Vibrational levels v = 0 to 3 of ²⁷Al⁷²Ge

The ⁴Σ⁻ state of ²⁷Al⁷²Ge, not rotating and with electron spin ignored, is modelled in cm⁻¹ on the whole line by

H = −1.452 d²/dx² + V, V = 17350y² + 600y³ + 1000y⁴ + 1000y⁵ + 900y⁶, y = 1 − e⁻ˣ < 1.

Here x = 1.3(r − 2.467) for a bond length r in Å, and the reduced mass 19.621 u gives the kinetic coefficient K = 1.452. V was fitted to CCSD(T)/def2-TZVPP energies from 2.22 to 2.91 Å (rms error 0.3 cm⁻¹ about its unrounded minimum) and made to keep a single well outside that range; the rounded numbers define H.

Enclose the eigenvalues E₀ < … < E₃. Could a single Morse curve have these 4 levels? All claims are about this model, not about experiment.

Bounds, including derived ones and any figure marked "at least", are rounded outwards (lower ones down, upper ones up). Unless stated otherwise, widths and differences come from the printed numbers.

A lower bound on E₃ from a trial function needs one on E₄ first. The Morse curve M = 17300(y + 0.001)² − 3 lies under V, since V − M ≈ 2.983 − 34.6y + 50y² + 600y³ + 1000y⁴ + 1000y⁵ + 900y⁶ is never negative for y ≤ 1 (Sturm's theorem). Its levels, 317.3003(v + ½) − 1.452(v + ½)² − 3, are lower bounds by the min–max principle: E₀ ≥ 155.2, E₁ ≥ 469.6, E₂ ≥ 781.1, E₃ ≥ 1089.7 and E₄ ≥ 1395.4.

As trial functions take φ_v = exp(−(109.08 − v)x − 109.5e⁻ˣ) L_v^(218.16 − 2v)(219e⁻ˣ), with L a Laguerre polynomial. They are the eigenfunctions of a Morse curve close to 17410(y + 0.000731)², and their mean energies ε and variances σ² are rational. Kato's inequalities, ε − σ²/(β − ε) ≤ E_v ≤ ε + σ²/(ε − α) for E_(v−1) ≤ α < ε < β ≤ E_(v+1), pass each level's best bound so far to its neighbour. Going down, the first step is 1095.82372 − 7.8380/(1395.4 − 1095.82372) for E₃. Going up from E₀ ≤ 158.4368, the first step is 473.37191 + 2.999/314.93511 for E₁.

v | ε | σ² | lower | upper
0 | 158.43672 | 1.612 | 158.4315 | 158.4368
1 | 473.37191 | 2.999 | 473.3623 | 473.3815
2 | 785.82862 | 3.2118 | 785.8182 | 785.8390
3 | 1095.82372 | 7.8380 | 1095.7975 | 1095.8491

Lehmann's method uses all functions at once: if (H − λ)(H − 1395.4) is negative on a j-dimensional space, at least j levels lie between λ and 1395.4, and as at most 4 lie below that, E_(4−j) > λ. Take exp(−(106.08 + k)x − 109.5e⁻ˣ) for k = 0, …, N − 1, which span φ₀ to φ₃ at N = 4. With Ritz values from above, the widths, in parts per million of the fundamental (314.9 cm⁻¹), are as follows. The first row is the table above, and the others are taken before rounding. Only the first row's time includes optimizing the exponents.

functions | E₀ | E₁ | E₂ | E₃ | time
one each | 17 | 61 | 66 | 160 | 500 ms
N = 4 | 0.023 | 3.4 | 13 | 80 | 6 ms
N = 8 | <0.001 | <0.001 | <0.001 | 0.79 | 8 ms
N = 12 | <0.001 | <0.001 | <0.001 | <0.001 | 10 ms

Combining the same 4 functions divides the width by 740 for E₀, and by 2.0 for E₃. For v = 1, ε is provably below E_v (by 0.0011), so the mean alone would have been a false upper bound. The best of these enclosures for ²⁷Al⁷²Ge, rounded outwards, are:

v | E_v | E_v − 2E_(v−1) + E_(v−2)
0 | [158.43214, 158.43215] | –
1 | [473.37305, 473.37306] | –
2 | [785.82783, 785.82784] | [−2.48615, −2.48611]
3 | [1095.81068, 1095.81069] | [−2.47195, −2.47191]

A Morse spectrum has equal second differences, so these levels are not one. Extrapolating it from the lowest three gives 3E₂ − 3E₁ + E₀ for v = 3. That lies in [1095.79645, 1095.79652], and is too low by at least 0.014 cm⁻¹.

Gaps and ratios use the printed bounds unless stated. Intermediate decimals and uncertified values are each rounded from full precision.